Consistent marginals for the spin-1 Heisenberg ladder with staggered dimerization

Each cell n ∈ ℤ has spins aₙ and bₙ of length 1 (ħ = 1), and

H = Σₙ [bₙ·aₙ₊₁ + 0.5 aₙ·bₙ₊₁ − aₙ·bₙ].

Bound the ground-state energy per cell, e, by requiring a cluster's density matrix to look translation invariant.

Gaps and percentages come from the printed, rounded numbers, unless stated otherwise.

On the consecutive sites a₁, b₁, a₂, b₂, a₃, b₃ (written a₁…b₃), sharing each term equally among its copies gives

K = (1/2) (b₁·a₂ + b₂·a₃) + (1/4) (a₁·b₂ + a₂·b₃) − (1/3) (a₁·b₁ + a₂·b₂ + a₃·b₃),

whose translates add up to H. The lowest sectors of K begin at −2.710 for total spin 1 (36 multiplets), −3.0669 for 2 (40) and −2.455 for 3 (29). So e ≥ −3.0669 (bounds are verified and rounded outwards). Averaged over translations, the true state has the same reduced density matrix (marginal) on a₁…b₂ and a₂…b₃, and minimizing ⟨K⟩ under that condition raises the bound to −3.0272. To see what matters, each row below requires one more operator to have the same mean on all its copies in the cluster. Each was picked for its gain and simplicity, from up to 13 tried at that step.

operator | copies' means in the previous optimal density matrix | e ≥ | part of the full gain so far | lost if only this row is dropped (from unrounded values)
aₙ·bₙ | 0.918, 0.844, 0.918 | −3.0406 | 66% | 91%
aₙ·aₙ₊₁ | −0.97, −1.08 | −3.0356 | 79% | 19%
bₙ·bₙ₊₁ | −1.11, −0.95 | −3.0279 | 98% | 19%

The multipliers of these conditions add terms that cancel between translates. Rounded, they give the certificate

K′ = 0.5 b₁·a₂ + 0.5 b₂·a₃ + 0.25 a₁·b₂ + 0.25 a₂·b₃ + 0.14 a₁·b₁ − 1.28 a₂·b₂ + 0.14 a₃·b₃ + 0.08 a₁·a₂ − 0.08 a₂·a₃ − 0.08 b₁·b₂ + 0.08 b₂·b₃.

The lowest sectors of K′ begin at −2.988 for total spin 0, −3.02767 for 1 and −3.02794 for 2. So e ≥ −3.0280. The last row's −3.0279 uses the multipliers before rounding, and the full −3.0272 uses all the conditions, in separate certificates.

Matrix-product states of bond dimension χ give e ≤ −2.763 (χ = 2), −2.894 (χ = 4), −2.918 (χ = 8), −2.928 (χ = 16) and −2.930 (χ = 32). The best product state found has −2.500, so the correlation energy is about 0.430. The table's three lower bounds impose no condition, equal means for the terms of H, and equal marginals. The gap from the third to −2.930 is given relative to the correlation energy.

best cluster tried of each length | states | no condition | terms of H | marginals | gap | time
a₁…b₂ | 81 | −3.539 | −3.539 | −3.539 | 142% | 0.1 s
a₁…a₃ | 243 | −3.168 | −3.128 | −3.127 | 46% | 0.2 s
a₁…b₃ | 729 | −3.0669 | −3.0406 | −3.0272 | 23% | 0.3 s
a₁…a₄ | 2187 | −3.064 | −3.033 | −3.024 | 22% | 0.7 s
a₁…b₄ | 6561 | −3.082 | −3.024 | −3.024 | 22% | 10 s

Hence −3.024 ≤ e ≤ −2.930. The lower bound comes from the marginals on a₁…b₄, by a separate certificate that is not printed. On a₁…b₄, operators outside H add nothing to the digits of −3.024.

uncertified mean | optimum on 6 spins | on 8 | trial state
bₙ·aₙ₊₁ | −1.527 | −1.516 | −1.468
aₙ·bₙ₊₁ | −1.185 | −1.195 | −1.098
aₙ·bₙ | 0.908 | 0.911 | 0.914
aₙ·aₙ₊₁ | −1.034 | −1.037 | −0.996
bₙ·bₙ₊₁ | −1.034 | −1.037 | −0.996

The optimum has entropy 2.49 bits on a₁…b₃ but 2.91 on a₁…b₂, a drop that no translation-invariant state can have. On a₁…b₄ the drop is 2.6 bits.

With coefficient g on O = aₙ·bₙ, equal marginals within a₁…a₄ and freshly optimized trial states with χ ≤ 16 give:

g | e ≥ | e ≤ | product state | gap | ⟨O⟩ at the optimum | in the trial state
−0.25 | −2.412 | −2.299 | −1.750 | 21% | 0.605 | 0.689
−0.5 | −2.591 | −2.490 | −2.000 | 21% | 0.797 | 0.821
−1 | −3.024 | −2.928 | −2.500 | 22% | 0.910 | 0.914
−1.5 | −3.490 | −3.395 | −3.000 | 24% | 0.948 | 0.949
−2 | −3.969 | −3.875 | −3.500 | 25% | 0.966 | 0.966